Carrying a lower bound's operators from one geometry to the next: 5 electrons in 4 orbitals of F···Cl···BeH with Cl 1.63 Å from F and 4.16 Å from Be

The reacting complex F···Cl···BeH, with Cl 1.63 Å from F and 4.16 Å from Be, in a straight line. We keep 5 electrons in 4 localized ROHF/6-31G orbitals of the doublet, and freeze the other 26. Filled in the mean field: 1 = p(F), 2 = σ(Cl–F). Half filled: 3 = sp(Be). Empty: 4 = σ*(Cl–F).

Let a_p and b_p remove an up and a down electron from orbital p, and E_pq = a_p†a_q + b_p†b_q. Then H = Σ h_pq E_pq + ½ Σ (pq|rs) (E_pq E_rs − δ_qr E_ps) is defined by these rounded integrals, with h_pq = h_qp and (pq|rs) = (qp|rs) = (rs|pq). Any others are set to zero. That can drop small repulsion integrals, apart from their mean field, which we add to h. With that and the rounding, this H is only a model of the active space. Energies are in millihartree.
h11 = −3019, h22 = −3109, h33 = −778, h44 = −2067, h23 = −56, h24 = 569, h34 = 109
(11|11) = 918, (11|22) = 675, (11|33) = 106, (11|44) = 536, (22|22) = 730, (22|33) = 123, (22|44) = 588, (33|33) = 410, (33|44) = 143, (44|44) = 539
(12|12) = 43, (14|14) = 22, (24|24) = 184, (34|34) = 4
(11|23) = 22, (11|24) = −237, (11|34) = −30, (22|23) = 17, (22|24) = −140, (22|34) = −31, (33|23) = −4, (33|24) = 19, (33|34) = 23, (44|23) = 10, (44|24) = −56, (44|34) = −27
(12|13) = 2, (12|14) = −27, (13|14) = −2, (23|24) = −13, (24|34) = 6

E₀ is the lowest energy of this finite-basis H for 5 electrons with total spin 1/2. ⟨H⟩ is linear in the moments γ_pq = ⟨E_pq⟩ and Γ(pq|rs) = ⟨E_pq E_rs⟩ − δ_qr γ_ps, the spin-free one- and two-electron reduced density matrices (RDMs). As H is real, we can take the state to be real, with γ_pq = γ_qp and Γ(pq|rs) = Γ(rs|pq) = Γ(qp|sr). Minimizing ⟨H⟩ over all values of the moments that meet a chosen set of necessary conditions is a semidefinite program, and gives a lower bound (the variational 2-RDM method, or bootstrap).

Our operators are the excitations E_pq, the triplet excitations M_pq = √6 b_p†a_q, the singlet pairs S_pq = b_q a_p + b_p a_q, the triplet pairs T_pq = √6 a_q a_p, the hole pairs S† and T†, and c_p = √2 a_p and c†. The square roots only clear fractions. Averaging a state over all directions of its spin leaves γ and Γ unchanged, so we always do so, for trial states too. Then γ and Γ determine the averages of our operators' products. Normal ordering gives
⟨M_pq†M_rs⟩ = 3δ_pr γ_qs − Γ(qp|rs) − 2Γ(qs|rp)
⟨S_pq†S_rs⟩ = Γ(pr|qs) + Γ(ps|qr)

The N-representability conditions that we impose are:
- Sum rules, two for the number of electrons and one for the total spin: Σ γ_pp = 5, Σ_r Γ(pq|rr) = 4γ_pq and Σ Γ(pq|qp) = −4.
- Box bounds: 0 ≤ γ_pp ≤ 2, 0 ≤ Γ(pp|qq) ≤ 4, and any other γ is within ±1 and Γ within ±2.
- ⟨A†A⟩ ≥ 0 for each single operator A above.
- The square O†O has ⟨O†O⟩ ≥ 0 for every real combination O of the operators in a chosen basis, so that their moment matrix ⟨A†B⟩ is positive semidefinite. It has a block for each type of operator, and the constant 1 counts as type E. Complete blocks give the P (S, T), Q (S†, T†) and G (E, M) conditions.

This H is small enough to diagonalize, so we do that first. To make a trial state, we take the main kets of the exact lowest state, and optimize and round their amplitudes. This trial state, which we don't normalize, gives an upper bound. In its kets, pq creates the singlet pair a_p†b_q† + a_q†b_p†, pp creates a_p†b_p†, and a lone p creates a_p†.
ψ = 100|11 22 3⟩ − 13|11 44 3⟩ − 2|22 44 3⟩ + |11 24 3⟩ − |11 33 4⟩
Its energy is U ≈ −8338.234, and its correlation energy, counted from its first ket, is 24. The orbitals hold 2.00, 1.97, 1.00 and 0.03 electrons. By the gap we mean U minus the lower bound, and by a gain or loss a rise or fall of the lower bound. We also solve with complete blocks beforehand, and use that bound and E₀ to judge our progress and decide when to stop.

We start with an empty basis. The bound is then −10958.

At each step we look for single operators or small groups that would rule out the current minimizer, and shortlist them, mainly by cheap estimates that use ψ. We try each candidate by solving again, and keep the one that raises the bound most per operator. Those that we show or work through are picked afterwards: the winner, and a sample that favours large gains and violations. Choices are made before rounding, and ties or very near ties are broken arbitrarily. Gains, losses and computed bounds follow from the rounded gaps, so a very small gain or loss shows as zero. Moments, matrix entries, weights and other diagnostics are each rounded from unrounded values, so they can disagree in the last digits, or show as zero when small. Numbers are computed in floating point unless they are called proved. Proved bounds are rounded outwards, and the windows between them come from the printed numbers, as do percentages. By the minimizer we mean the optimal moments, taken near their analytic centre if they aren't unique.

In tables, O combines the new operators, and perhaps some already in the basis, so that its square has a negative average at the minimizer.

Steps 1 to 20, showing only what we keep:
step | gap | add | O | ⟨O†O⟩ | in ψ | gain
1 | 2620 | E24, E33 | E24 + 0.8 E33 | −2.6 | 0.70 | 584
2 | 2036 | E11 | E24 + 0.7 E33 − 0.6 E11 | −2.5 | 0.27 | 438
3 | 1598 | E44 | E24 + E44 | −4.0 | 0.10 | 345
4 | 1253 | E42 | E24 + 0.6 E42 | −1.7 | 0.43 | 332
5 | 921 | E34 | E34 + 0.7 E24 + 0.7 E44 | −5.6 | 0.06 | 213
6 | 708 | E23 | E23 − E24 | −4.3 | 0.05 | 227
7 | 481 | E12, E14, E21 | E12 − E14 + 0.9 E21 | −12 | <0.1 | 290
8 | 190.5 | 1 | E23 − 0.4 E11 + 0.9 | −0.88 | 0.027 | 82.0
9 | 108.5 | E41 | E14 + 0.6 E41 | −1.7 | 0.66 | 41.4
10 | 67.1 | E13 | E12 + E13 | −4.0 | <0.01 | 31.7
11 | 35.4 | E43 | E34 + 0.8 E43 | −2.6 | 0.65 | 8.5
12 | 26.92 | M24, M42 | M24 − 0.2 M42 | −0.33 | 0.029 | 15.56
13 | 11.36 | E32 | E24 − 0.3 E32 | −0.088 | 0.12 | 6.05
14 | 5.31 | S11†, S44† | S11† + 0.1 S44† | −0.042 | 0.025 | 1.62
15 | 3.69 | S22† | S22† + 0.8 S11† + 0.2 S44† | −0.094 | 0.012 | 0.95
16 | 2.736 | S24† | S11† − S24† | −0.042 | 0.0005 | 0.931
17 | 1.805 | S33† | S33† − 0.5 S22† | −0.031 | 0.017 | 0.330
18 | 1.475 | S34† | S11† − 0.2 S34† | −0.024 | 0.041 | 0.309
19 | 1.166 | S23† | S22† + 0.9 S23† + 0.1 S44† | −0.11 | 0.017 | 0.401
20 | 0.765 | S33, S44 | S33 + 0.8 S44 | −0.21 | 0.044 | 0.278

With 26 operators added, the gap is 0.487. We stop here, and accept this gap against the 0.072 that complete blocks would leave. We try removing each operator in turn, but drop none.

The dual solution is a certificate: it writes ⟨H⟩ as the bound plus nonnegative terms, such as weighted squares. A term's slack is its value in ψ, so the slacks add up to the gap and show where the bound, or ψ, falls short. In a tight certificate, an operator's square can therefore have a large weight only if the operator nearly annihilates ψ. A certificate's split into squares isn't unique, so squares that we quote in different places can come from different splits.

The sum-of-squares certificate for the conditions that we chose, rounded to rational numbers and verified in exact arithmetic, proves E₀ ≥ −8338.721. These are some of its main squares:
weight | operator | slack
385 | E24 − 0.41 E11 + 0.18 E33 + 0.61 + … | 0.219
86 | S11† + 0.27 S22† − 0.18 S24† + 0.06 S44† + … | 0.015
66 | M24 − 0.13 M42 | 0.020
56 | S22† − 0.64 S24† + 0.12 S44† + 0.06 S23† + … | 0.008
Since E24 puts an electron into the nearly full σ(Cl–F), it nearly annihilates ψ, and its square averages to only 0.034 there.
Since S11† puts an electron into the nearly full p(F), it nearly annihilates ψ, and its square averages to only 0.0016 there.
To see why M24 and M42 go together, note that M24|11 44 3⟩ = −M42|11 22 3⟩. These kets have amplitudes −13 and 100 in ψ, so they cancel in M24 − 0.13 M42. Its square averages to 0.0003 in ψ, against 0.10 for M24 alone.

With the trial state, we have proved −8338.721 ≤ E₀ ≤ −8338.233, a window of 0.488, or 2.0% of ψ's correlation energy. Our earlier diagonalization gave E₀ ≈ −8338.300, so the lower bound is off by 0.421 and the upper by 0.067.

The next geometry: 5 electrons in 4 orbitals of F···Cl···BeH with Cl 1.69 Å from F and 3.18 Å from Be. We number each geometry's orbitals to match the last as well as we can, by their names, integrals and mean-field density, and carry each operator over by those numbers. H now has these integrals:
h11 = −3012, h22 = −3027, h33 = −981, h44 = −2010, h23 = −190, h24 = 533, h34 = 345
(11|11) = 915, (11|22) = 661, (11|33) = 153, (11|44) = 506, (22|22) = 700, (22|33) = 180, (22|44) = 553, (33|33) = 395, (33|44) = 218, (44|44) = 502
(12|12) = 40, (13|13) = 2, (14|14) = 20, (23|23) = 15, (24|24) = 175, (34|34) = 35
(11|23) = 79, (11|24) = −229, (11|34) = −100, (22|23) = 56, (22|24) = −128, (22|34) = −99, (33|23) = −17, (33|24) = 22, (33|34) = 51, (44|23) = 27, (44|24) = −41, (44|34) = −72
(12|13) = 7, (12|14) = −25, (13|14) = −5, (23|24) = −47, (23|34) = −13, (24|34) = 23

As before, we first diagonalize H, solve with complete blocks, and make a trial state:
ψ = 200|11 22 3⟩ − 27|11 44 3⟩ − 8|11 33 4⟩ − 6|11 34 2⟩ + 6|11 44 2⟩ − 3|22 44 3⟩ + 2|11 33 2⟩
Its energy is U ≈ −8258.200, and its correlation energy, counted from its first ket, is 27. The orbitals hold 2.00, 1.96, 1.00 and 0.04 electrons.

With the same 26 operators, the bound is −8262.87 and the gap is 4.67. This is what removing some of them would lose, for the last H and for this one:
operator | loss before | loss now
E11 | 5.52 | 9.98
E23 | 1.046 | 8.62
S44 | 0.278 | 2.28
S22† | 1.909 | 4.93
S23† | 0.486 | 1.08
S34† | 0.385 | 3.23

Step 1. The gap is 4.67. We try 22 candidates, and show 6.
Terms with most slack, taking at most one from each block: the square of E11 − 0.92 E24 + 0.89 E23 − 1.73 + … with weight 63 has 1.9; the square of M22 with weight 70 has 0.6; the square of S33 + 0.15 S44 with weight 46 has 0.40.
add | O | ⟨O†O⟩ | in ψ | gain
M22 | M22 + 0.3 M24 | −0.010 | 0.011 | 1.03
M22, M23 | M22 + 0.5 M23 + 0.4 M24 | −0.041 | 0.010 | 1.87
M32 | M24 − 0.15 M42 + 0.05 M32 | −0.0080 | 0.0069 | 0.37
S23 | S33 + 0.2 S23 | −0.022 | 0.037 | 0.82
S34 | S33 + 0.6 S34 | −0.018 | 0.0009 | 1.00
S12†, S14† | S12† − S14† | −0.010 | 0 | 0.30
We keep M22, which flips the spin in σ(Cl–F). The new certificate has M22 in the square of M22 + 0.7 M24 − 0.08 M42, with weight 66, and its cross terms with M22 supply −246 of the coefficient −256 of Γ(22|24) in ⟨H⟩.

Step 2. The gap is 3.64. We try 22 candidates, and show 6.
Slack in each block or other part of the certificate, leaving out any that rounds to zero: single operators 0.21, E 2.08, M 0.68, S 0.34, S† 0.33.
add | O | ⟨O†O⟩ | in ψ | gain
M23 | M22 + 0.5 M23 + 0.3 M24 | −0.022 | 0.0061 | 0.84
M32 | M22 + 0.1 M24 − 0.04 M32 | −0.00087 | 0.010 | 0.06
S23 | S33 + 0.3 S44 + 0.1 S23 | −0.015 | 0.016 | 0.39
S34 | S33 + 0.7 S34 + 0.4 S44 | −0.024 | 0.0067 | 0.53
T23†, T24† | T24† − 0.5 T23† | −0.023 | 0.0030 | 0.84
T24†, T34† | T24† − 0.05 T34† | −0.0063 | 0.012 | 0.24
We keep M23, which moves an electron from sp(Be) to σ(Cl–F) and flips its spin.

Step 3. The gap is 2.801. We try 22 candidates, and show 9.
Terms with most slack: the square of E23 + 0.84 E11 − 0.7 E24 − 1.13 + … with weight 37 has 0.8; the square of S22† + 0.39 S24† + 0.31 S11† + 0.18 S23† + … with weight 114 has 0.44.
(a) The minimizer has Γ(34|34) = −0.0101 (0.001 in ψ; coefficient 35 in ⟨H⟩, counting every term with this moment), Γ(22|22) = 1.95, Γ(23|23) = 0.001, Γ(24|24) = −0.277, Γ(33|33) = 0.002 and Γ(44|44) = 0.043. For O = S33 + 0.9 S44 + 0.1 S22,
⟨O†O⟩ = 2Γ(33|33) + 1.62Γ(44|44) + 0.02Γ(22|22) + 3.6Γ(34|34) + 0.4Γ(23|23) + 0.36Γ(24|24) = 0.004 + 0.070 + 0.039 − 0.036 + 0.000 − 0.100 = −0.023, against 0.014 in ψ.
Adding S22 gains 0.122.
(b) The minimizer has Γ(33|34) = −0.019 (−0.006 in ψ; coefficient 102 in ⟨H⟩), Γ(33|44) = 0.051 and Γ(34|43) = −0.015. For O = S33 + 0.7 S34,
⟨O†O⟩ = 2Γ(33|33) + 0.49[Γ(33|44) + Γ(34|43)] + 2.8Γ(33|34) = 0.004 + 0.018 − 0.053 = −0.031, against 0.0016 in ψ.
Adding S34 gains 0.552.
Gains from other candidates: M11 → 0.078; M13, M14 and M41 → 0.081; M14 and M41 → 0.071; S12†, S13† and S14† → 0.474; S12† and S14† → 0.369; T23† and T24† → 0.257; T23†, T24† and T34† → 0.346.
We keep S34, which takes a singlet pair from sp(Be) and σ*(Cl–F).

Step 4. The gap is 2.249. We try 22 candidates, and show 9.
Slack by part: single operators 0.20, E 1.25, M 0.27, S 0.02, S† 0.51.
add | O | ⟨O†O⟩ | in ψ | gain
M32, M33, M34, M44 | M44 − 0.4 M34 − 0.2 M24 − 0.02 M33 − 0.01 M32 | −0.018 | 0.0047 | 1.220
M33 | M24 − 0.14 M42 + 0.08 M33 | −0.0068 | 0.016 | 0.281
M33, M34, M44 | M44 − 0.4 M34 + 0.001 M33 | −0.012 | 0.0026 | 0.786
M34, M44 | M44 − 0.4 M34 | −0.012 | 0.0026 | 0.213
S22, S23 | S34 + 0.5 S44 − 0.14 S23 + 0.05 S22 | −0.0031 | 0.029 | 0.111
S23 | S34 + 0.2 S44 − 0.14 S23 | −0.0012 | 0.025 | 0.093
S12†, S14† | S12† − 0.8 S14† | −0.0056 | 0 | 0.264
T12†, T14† | T12† − 0.7 T14† | −0.0043 | 0 | 0.195
T23†, T24† | T24† − 0.3 T23† | −0.0076 | 0.0013 | 0.224
We keep M32, M33, M34 and M44.

With 7 operators added, the gap is 1.029. We stop here, and accept this gap against the 0.296 that complete blocks would leave. We try removing each operator in turn, but drop none.

The sum-of-squares certificate for the conditions that we chose, rounded to rational numbers and verified in exact arithmetic, proves E₀ ≥ −8259.230. These are some of its main squares:
weight | operator | slack
201 | E33 + 0.61 E24 + 0.38 E34 − 0.95 + … | 0.13
113 | E24 − 0.84 E11 + 0.14 E42 + 1.65 + … | 0.12
92 | S22† + 0.14 S44† + 0.09 S11† − 0.08 S34† + … | 0.02
70 | M24 − 0.5 M22 − 0.41 M44 + 0.2 M34 + … | 0.39
Note that S22†|11 44 3⟩ = S44†|11 22 3⟩. These kets have amplitudes −27 and 200 in ψ, so they cancel in S22† + 0.14 S44†. Its square averages to 0.0064 in ψ, against 0.078 for S22† alone.

With the trial state, we have proved −8259.230 ≤ E₀ ≤ −8258.200, a window of 1.030, or 3.8% of ψ's correlation energy. Our earlier diagonalization gave E₀ ≈ −8258.318, so the lower bound is off by 0.912 and the upper by 0.118.

The next geometry: 5 electrons in 4 orbitals of F···Cl···BeH with Cl 2.00 Å from F and 2.39 Å from Be. The orbitals are now 1 = py(F), 2 = σ(Cl–Be), 3 = pz(F), 4 = σ*(Cl–Be). H now has these integrals:
h11 = −2819, h22 = −1802, h33 = −2708, h44 = −1090, h23 = 386, h24 = −184, h34 = −168
(11|11) = 917, (11|22) = 255, (11|33) = 785, (11|44) = 185, (22|22) = 467, (22|33) = 287, (22|44) = 384, (33|33) = 831, (33|44) = 211, (44|44) = 391
(12|12) = 4, (13|13) = 43, (23|23) = 52, (24|24) = 86, (34|34) = 21
(11|23) = −144, (11|24) = 33, (11|34) = 83, (22|23) = 39, (22|24) = 70, (22|34) = 4, (33|23) = −148, (33|24) = 36, (33|34) = 86, (44|23) = 47, (44|24) = −4, (44|34) = −23
(12|13) = −11, (13|14) = 5, (23|34) = −24, (24|34) = 25

As before, we first diagonalize H, solve with complete blocks, and make a trial state:
ψ = 100|11 22 3⟩ − 10|11 44 3⟩ + 8|11 23 4⟩ − 5|11 22 4⟩ + 4|11 44 2⟩ + 2|11 24 3⟩ + |11 33 2⟩
Its energy is U ≈ −7517.561, and its correlation energy, counted from its first ket, is 12.6. The orbitals hold 2.00, 1.97, 1.00 and 0.04 electrons, each rounded separately.

With the same 33 operators, the bound is −7520.245 and the gap is 2.684. This is what removing some of them would lose, for the last H and for this one:
operator | loss before | loss now
E14 | 38.7 | 20.57
E43 | 0.798 | 3.75
M23 | 0.367 | 0.009
M32 | 0.434 | 0.32
M34 | 0.624 | 0.104
M42 | 0.807 | 1.40
S33 | 4.53 | 0.006

Step 1. The gap is 2.684. We try 10 candidates, and show 6.
Slack by part: E 1.57, M 0.54, S 0.02, S† 0.55.
Terms with most slack: the square of E33 + 0.91 E11 + 0.79 E34 − 2.77 + … with weight 96 has 1.2; the square of M24 + 0.37 M44 + 0.19 M22 − 0.13 M34 + … with weight 63 has 0.5.
(a) The minimizer has Γ(24|34) = −0.08 (−0.04 in ψ; coefficient 50 in ⟨H⟩) and Γ(24|24) = −0.222 (−0.195 in ψ; coefficient 86 in ⟨H⟩). For A = M24, B = M42, C = M43 and D = M33,
⟨A†A⟩ = 3γ44 − 2Γ(22|44) − Γ(24|42) = 0.096
⟨A†B⟩ = −3Γ(24|24) = 0.666, ⟨B†B⟩ = 3γ22 − 2Γ(22|44) − Γ(24|42) = 5.87
⟨A†C⟩ = −3Γ(24|34) = 0.239, ⟨B†C⟩ = 3γ23 − 2Γ(23|44) − Γ(24|43) = −0.07, ⟨C†C⟩ = 3γ33 − 2Γ(33|44) − Γ(34|43) = 2.96
⟨A†D⟩ = −2Γ(23|34) − Γ(24|33) = −0.239, ⟨B†D⟩ = −2Γ(23|34) − Γ(24|33) = −0.24, ⟨C†D⟩ = −3Γ(33|34) = 0.01, ⟨D†D⟩ = 3γ33 − 3Γ(33|33) = 2.94
So O = A − 0.1B − 0.1C + 0.07D has ⟨O†O⟩ = −0.014, against 0.012 in ψ.
Adding M43 gains 0.551.
(b) The minimizer has Γ(34|34) = −0.034 (0.001 in ψ; coefficient 21 in ⟨H⟩), Γ(22|33) = 1.98, Γ(23|32) = −0.97, Γ(23|33) = −0.026, Γ(24|34) = −0.080, Γ(33|33) = 0.036 and Γ(44|44) = 0.032. For O = S44 + 0.8 S33 + 0.2 S23,
⟨O†O⟩ = 2Γ(44|44) + 1.28Γ(33|33) + 0.04[Γ(22|33) + Γ(23|32)] + 3.2Γ(34|34) + 0.8Γ(24|34) + 0.64Γ(23|33) = 0.064 + 0.046 + 0.040 − 0.109 − 0.064 − 0.017 = −0.040, against 0.051 in ψ.
Adding S23 gains 0.071.
Gains from other candidates: M11 → 0.089; S22 → 0.068; S22 and S23 → 0.510; S12† and S13† → 0.335.
We keep M43, which moves an electron from pz(F) to σ*(Cl–Be) and flips its spin.

Step 2. The gap is 2.133. We try 10 candidates.
As a check, we then solve for each operator not yet in block E, with these gains: E22 → 0.000; E31 → 0.015.
And for each not yet in block M: M11 → 0.035; M12 → 0.000; M13 → 0.000; M14 → 0.000; M21 → 0.000; M31 → 0.000; M41 → 0.000.
And for each not yet in block S: S11 → 0.000; S12 → 0.000; S13 → 0.000; S14 → 0.000; S22 → 0.153; S23 → 0.026; S24 → 0.448.
The best of these is also the best of our candidates. We keep S24, which takes a singlet pair from σ(Cl–Be) and σ*(Cl–Be).

With 2 operators added, the gap is 1.685. We stop here, and accept this gap against the 0.754 that complete blocks would leave. We try removing each operator in turn, and drop E21, E41, M22, M23, M34 and M44, which add little. The gap is then 1.750.

The sum-of-squares certificate for the conditions that we chose, rounded to rational numbers and verified in exact arithmetic, proves E₀ ≥ −7519.312. These are some of its main squares:
weight | operator | slack
341 | E33 + 0.95 E11 − 0.47 E23 − 2.9 + … | 0.36
101 | M24 − 0.11 M42 + 0.08 M33 − 0.06 M43 + … | 0.35
54 | E24 − 0.21 E11 + 0.11 E42 + 0.45 + … | 0.07
15 | S23† + 0.82 S22† + 0.15 S33† − 0.13 S34† + … | 0.18
Note that M24|11 44 3⟩ = −M42|11 22 3⟩. These kets have amplitudes −10 and 100 in ψ, so they cancel in M24 − 0.1 M42. Its square averages to 0.024 in ψ, against 0.082 for M24 alone.

With the trial state, we have proved −7519.312 ≤ E₀ ≤ −7517.561, a window of 1.751, or 14% of ψ's correlation energy. Our earlier diagonalization gave E₀ ≈ −7517.634, so the lower bound is off by 1.678 and the upper by 0.073.

The next geometry: 5 electrons in 4 orbitals of F···Cl···BeH with Cl 2.28 Å from F and 2.21 Å from Be. H now has these integrals:
h11 = −2757, h22 = −1790, h33 = −2751, h44 = −1062, h23 = 187, h24 = −175, h34 = −84
(11|11) = 920, (11|22) = 193, (11|33) = 825, (11|44) = 167, (22|22) = 542, (22|33) = 209, (22|44) = 419, (33|33) = 914, (33|44) = 180, (44|44) = 393
(13|13) = 46, (23|23) = 14, (24|24) = 88, (34|34) = 7
(11|23) = −73, (11|24) = 31, (11|34) = 49, (22|23) = 36, (22|24) = 74, (22|34) = −6, (33|23) = −81, (33|24) = 34, (33|34) = 55, (44|23) = 29, (44|34) = −14
(12|13) = −5, (13|14) = 3, (23|34) = −7, (24|34) = 13

As before, we first diagonalize H, solve with complete blocks, and make a trial state:
ψ = 200|11 22 3⟩ − 16|11 44 3⟩ + 3|11 23 4⟩ + 3|11 44 2⟩
Its energy is U ≈ −7610.219, and its correlation energy, counted from its first ket, is 7.2. The orbitals hold 2.00, 1.99, 1.00 and 0.01 electrons.

With the same 29 operators, the bound is −7610.544 and the gap is 0.325. This is what removing some of them would lose, for the last H and for this one:
operator | loss before | loss now
E23 | 96.0 | 13.60
E32 | 0.859 | 0.010
E33 | 94.8 | 19.24
E42 | 0.638 | 0.148
M33 | 2.07 | 0.740
S33 | 0.339 | 0.097

We add nothing here, and accept this gap against the 0.155 that complete blocks would leave. We try removing each operator in turn, but drop none.

The sum-of-squares certificate for the conditions that we chose, rounded to rational numbers and verified in exact arithmetic, proves E₀ ≥ −7610.544. These are some of its main squares:
weight | operator | slack
469 | E33 + 0.95 E11 − 0.21 E23 − 2.91 + … | 0.074
164 | M24 − 0.08 M42 + … | 0.041
26 | E24 + 0.24 E34 − 0.21 E11 + 0.44 + … | 0.015
14 | S22† + 0.49 S23† + 0.08 S44† + … | 0.022
Note that M24|11 44 3⟩ = −M42|11 22 3⟩. These kets have amplitudes −16 and 200 in ψ, so they cancel in M24 − 0.08 M42. Its square averages to 0.0013 in ψ, against 0.039 for M24 alone.

With the trial state, we have proved −7610.544 ≤ E₀ ≤ −7610.219, a window of 0.325, or 4.5% of ψ's correlation energy. Our earlier diagonalization gave E₀ ≈ −7610.258, so the lower bound is off by 0.286 and the upper by 0.039.

Here is a summary, with the gap that each H has if we give it the final basis, or complete blocks:
Cl–F minus Cl–Be in Å | gap at first | added | dropped | kept | gap then | with the final basis | with complete blocks
−2.53 | 2620 | 26 | 0 | 26 | 0.487 | 0.407 | 0.072
−1.49 | 4.67 | 7 | 0 | 33 | 1.029 | 2.315 | 0.296
−0.39 | 2.684 | 2 | 6 | 29 | 1.750 | 1.750 | 0.754
0.07 | 0.325 | 0 | 0 | 29 | 0.325 | 0.325 | 0.155